Two-sided bounds for a Dirac particle in the cut-off Coulomb potential

In the continuum in three dimensions (ħ = c = 1, unit mass), the radial Dirac equations are G′ + κG/r = (1 + E − V)F and F′ − κF/r = (1 − E + V)G, with V = −1.2/(r + 10). Bound the lowest level above −1 for κ = −1 (1s1/2), κ = −2 (2p3/2) and κ = 1 (2p1/2). Errors are relative to the binding energy 1 − E.

Bounds are rounded outwards (lower ones down, upper ones up). Errors come from the printed numbers.

Eliminating F shows that Q = ∫[(G′ + κG/r)²/(1 + E − V) + (1 − E + V)G²] dr vanishes on an eigenfunction. Its denominator is positive for E > −1, as V ≤ 0. Completing the square with any guess y(r) for −F/G gives Q ≥ ∫(1 + y²)(L − E)G² dr, where L = V + (1 − y² + y′ − 2κy/r)/(1 + y²). So E ≥ inf L. Since Q falls as E rises, any G with Q < 0 at a trial energy under 1 puts a level below it (Talman's minimax). Averages are taken in G². From a simple start, and with coefficients from convex optimization, each step adds the term that does best and can be rounded and proved in interval arithmetic, with near ties going to the shorter formula. A few of the others, picked by rank, are compared with it, using unrounded and uncertified optima. The tables give L at a few radii, the lower bound's error, and the time to round and prove it. Errors are measured from the middle of a validated node count's interval.

Take κ = −1 (1s1/2).
1. With y = 0.08, L = V + (0.9936 + 0.16/r)/1.0064 ≥ 0.9387, tightest at r ≈ 5.7.
2. Adding r/√(100 + r²) removes 93% of the error. That gain would be 99.7% as large with r e^(−0.05r) and 56% with r/(1 + r²). With y = 0.02 + 0.1038r/√(100 + r²), y′ + 2y/r = 0.04/r + 0.2076(150 + r²)/(100 + r²)^(3/2) and L ≥ 0.94485, tightest at r ≈ 3.5 and 11.
3. Adding r/(5 + r) removes 48% of the error. That gain would be 91% as large with 1/(10 + r) and 20% with e^(−0.2r). With y = 0.001 + 0.053r/√(100 + r²) + 0.0802r/(5 + r), y′ + 2y/r = 0.002/r + 0.106(150 + r²)/(100 + r²)^(3/2) + 0.0802(15 + 2r)/(5 + r)² and L ≥ 0.94506, tightest at r ≈ 2.3 and 8.9.
4. Adding r/(10 + r) removes 96% of the error. That gain would be 95% as large with e^(−0.5r) and 30% with 1/(2 + r). The constant drops out. With y = 0.004r/√(100 + r²) + 0.0534r/(5 + r) + 0.10968r/(10 + r), y′ + 2y/r = 0.008(150 + r²)/(100 + r²)^(3/2) + 0.0534(15 + 2r)/(5 + r)² + 0.21936(15 + r)/(10 + r)² and L ≥ 0.9452788, tightest at r ≈ 4.3 and 11.
A node count gives 0.94528764 < E < 0.94528765.
step | L(2) | L(4.3) | L(7.7) | L(12) | L(20) | error | time
1 | 0.9668 | 0.9403 | 0.9401 | 0.9460 | 0.9552 | 12% | 10 ms
2 | 0.94681 | 0.94496 | 0.94503 | 0.94491 | 0.94691 | 0.80% | 0.1 s
3 | 0.94508 | 0.94521 | 0.94509 | 0.94529 | 0.94719 | 0.42% | 0.1 s
4 | 0.9453550 | 0.9452795 | 0.9452835 | 0.9452790 | 0.9453117 | 0.016% | 0.2 s
G = r e^(−0.17r) has ⟨V⟩ ≈ −0.067996 and ⟨0.17²/(1.9464 − V)⟩ ≈ 0.014348, whose sum is below −0.0536, so E ≤ 0.9464 (2.0%). G = r e^(−0.244√(r² + 64)) has ⟨V⟩ ≈ −0.06863431 and ⟨(0.244r/√(64 + r²))²/(1.945298 − V)⟩ ≈ 0.01393198, whose sum is below −0.054702, so E ≤ 0.945298 (0.019%). The Schrödinger equation gives about 0.9453389, rest mass included, which these bounds exclude even without the node count.

Take κ = −2 (2p3/2). As V ≥ −1.2/r, E ≥ √(1 − (1.2/2)²) ≥ 0.800 (427%).
1. With y = 0.09, L = V + (0.9919 + 0.36/r)/1.0081 ≥ 0.9591, tightest at r ≈ 12.
2. Adding e^(−0.1r) removes 96% of the error. That gain would be 98% as large with 1/(10 + r). With y = 0.1085 − 0.0914e^(−0.1r), y′ + 4y/r = 0.434/r + 0.00914(r − 40)e^(−0.1r)/r and L ≥ 0.96191, tightest at r ≈ 7.1 and 17.
3. Adding 1/(10 + r) removes 59% of the error. That gain would be 50% as large with r/(25 + r²). With y = 0.135 − 0.02e^(−0.1r) − 1.0546/(10 + r), y′ + 4y/r = 0.54/r + 0.002(r − 40)e^(−0.1r)/r − 1.0546(40 + 3r)/(r(10 + r)²) and L ≥ 0.961976, tightest at r ≈ 8.2 and 22.
A node count gives 0.96202158 < E < 0.96202159.
step | L(4) | L(8.6) | L(13) | L(20) | L(30) | error | time
1 | 0.9875 | 0.9609 | 0.9592 | 0.9618 | 0.9658 | 7.7% | 20 ms
2 | 0.96307 | 0.96195 | 0.96196 | 0.96196 | 0.96278 | 0.29% | 0.2 s
3 | 0.962887 | 0.961977 | 0.962008 | 0.961979 | 0.962031 | 0.12% | 0.1 s
G = r² e^(−0.17r) has ⟨V⟩ ≈ −0.0519030 and ⟨0.17²/(1.96245 − V)⟩ ≈ 0.0143477, whose sum is below −0.03755, so E ≤ 0.96245 (1.1%). G = r² e^(−0.216√(r² + 100)) has ⟨V⟩ ≈ −0.052288998 and ⟨(0.216r/√(100 + r²))²/(1.9620272 − V)⟩ ≈ 0.014316104, whose sum is below −0.0379728, so E ≤ 0.9620272 (0.015%).

Take κ = 1 (2p1/2).
1. With y = −1.44/r + 0.08, y′ − 2y/r = 4.32/r² − 0.16/r and L ≥ 0.9587, tightest at r ≈ 11.
2. Adding 1/(5 + r) removes 97% of the error. That gain would be 99% as large with e^(−0.1r). With y = −1.3/r + 0.132 − 1.1168/(5 + r), y′ − 2y/r = 3.9/r² − 0.264/r + 1.1168(10 + 3r)/(r(5 + r)²) and L ≥ 0.961747, tightest at r ≈ 5.0 and 16.
3. Adding r/(10 + r) removes 98% of the error. That gain would be 90% as large with r e^(−0.02r). With y = −1.434/r + 0.0278 − 0.19656/(5 + r) + 0.111663r/(10 + r), y′ − 2y/r = 4.302/r² − 0.0556/r + 0.19656(10 + 3r)/(r(5 + r)²) − 0.223326(5 + r)/(10 + r)² and L ≥ 0.9618415, tightest at r ≈ 5.0 and 15.
A node count gives 0.96184357 < E < 0.96184358.
step | L(4) | L(8.5) | L(13) | L(20) | L(30) | error | time
1 | 0.9822 | 0.9599 | 0.9592 | 0.9627 | 0.9674 | 8.2% | 80 ms
2 | 0.961981 | 0.961867 | 0.961770 | 0.961806 | 0.962155 | 0.25% | 0.2 s
3 | 0.9618476 | 0.9618436 | 0.9618417 | 0.9618426 | 0.9618453 | 0.0054% | 0.3 s
G = r² e^(−0.17r) has ⟨V⟩ ≈ −0.0519030 and ⟨(3/r − 0.17)²/(1.96226 − V)⟩ ≈ 0.0141581, whose sum is below −0.03774, so E ≤ 0.96226 (1.1%). G = r² e^(−0.217√(r² + 100)) has ⟨V⟩ ≈ −0.052387376 and ⟨(3/r − 0.217r/√(100 + r²))²/(1.9618496 − V)⟩ ≈ 0.014236905, whose sum is below −0.0381504, so E ≤ 0.9618496 (0.016%).

Without the node counts, the best bounds above put E(−2) − E(−1) between 0.016678 and 0.016749, and E(1) − E(−2) between −0.000186 and −0.000126, which fixes the sign of this spin–orbit splitting.